12 repelling beads joined by 14 springs

Classical beads a to l move in three dimensions. Each of the springs ab, bc, bf, bj, cd, de, ef, ej, el, fg, fh, hi, ij, jk has the energy r²/2, and each of the 66 pairs of beads adds 1/r, r being their distance. Springs can cross. Enclose the lowest energy E₀.

Bounds are rounded outwards (lower ones down, upper ones up), the best c down, and energies in other dimensions up. Gaps come from the printed bounds.

For any w > 0, 1/r ≥ m(w) − wr²/2 with m = (3/2)w^(1/3), and equality at w = 1/r³. Giving each pair a weight w leaves Σ m(w) plus a quadratic form in the positions, with the matrix Ω = L − L(w), where L is the springs' graph Laplacian and L(w) that of the weights. So Ω ⪰ 0 proves E₀ ≥ Σ m(w).

Equal weights. The degrees are 1, 4, 2, 2, 4, 4, 1, 2, 2, 4, 1, 1, and det(λ − L) = λ(λ − 1)²(λ − 3)(λ² − 7λ + 4)(λ³ − 8λ² + 17λ − 8)². Its lowest nonzero root, 0.6277, must cover the eigenvalue 12w of L(w), so w = 0.0523 (rounded down) and E₀ ≥ 37.02.

Paths. There are 14, 26, 24, 2 pairs at graph distances D = 1, 2, 3, 4. Try w = c/D³. By Cauchy–Schwarz a pair's r² is at most D times the sum of r² along a shortest path, so it loads each spring there by c/D², shared equally among such paths. The loads, divided by c, are
bf bj ef ej: 1 + 5/4 + 6/9 + 1/16 = 2.9792
bc de fh ij: 1 + 4/4 + 5/9 = 2.5556
ab el fg jk: 1 + 3/4 + 6/9 + 1/16 = 2.4792
cd hi: 1 + 2/4 + 2/9 = 1.7222
Loads up to 1 keep Ω ⪰ 0, so c ≈ 0.3357. The unrounded c gives m ≈ 1.0425, 0.5212, 0.3475, 0.2606 and E₀ ≥ 37.00. Testing Ω directly allows c = 0.4538, for 40.92.

Free weights. E is convex in the Gram matrix of the beads, so its minimum in 11 dimensions is easy to find, and its unrounded distances give the best w, here rounded down.
pairs | D | r | w | m
ab el fg jk | 1 | 1.398 | 0.365 | 1.0720
bc de fh ij | 1 | 1.414 | 0.354 | 1.0611
bf bj ef ej | 1 | 1.577 | 0.254 | 0.9500
cd hi | 1 | 1.174 | 0.617 | 1.2770
ac dl gh ik | 2 | 2.104 | 0.107 | 0.7121
af aj bg bk eg ek fl jl | 2 | 2.719 | 0.0497 | 0.5515
bd ce fi hj | 2 | 2.056 | 0.115 | 0.7294
be fj | 2 | 1.897 | 0.146 | 0.7898
bh bi cf cj df dj eh ei | 2 | 2.464 | 0.0668 | 0.6086
ad cl gi hk | 3 | 3.148 | 0.032 | 0.4762
ae bl fk gj | 3 | 3.288 | 0.0281 | 0.4560
ag ak gl kl | 3 | 3.517 | 0.0229 | 0.4260
ah ai cg ck dg dk hl il | 3 | 3.391 | 0.0256 | 0.4421
ch ci dh di | 3 | 3.659 | 0.0204 | 0.4099
al gk | 4 | 4.667 | 0.00983 | 0.3213
Ω has the diagonal 0.262, 2.251, 0.549, 0.549, 2.251, 2.251, 0.262, 0.549, 0.549, 2.251, 0.262, 0.262, and exact elimination finds only the positive pivots 0.262, 0.710, 0.295, 0.206, 0.851, 1.10, 0.05, 0.145, 0.007, 0.02, 0.001. So E₀ ≥ 42.764. Weights of 14 digits (<0.01 s) give 42.788522, and with the best of 150 descents in 3D,
42.788522 ≤ E₀ ≤ 42.788523.

Relative to the upper bound, the gap is 13% with equal weights, 14% with paths, 4.4% with the best c and under 0.0001% with free weights. The relaxed optimum spans 3 dimensions (numerically), with Σx² = 14.9, 13.4, 13.4 along its principal axes. The best energies found in 1D (60.1514) and in 2D (43.9353) obey the same bound.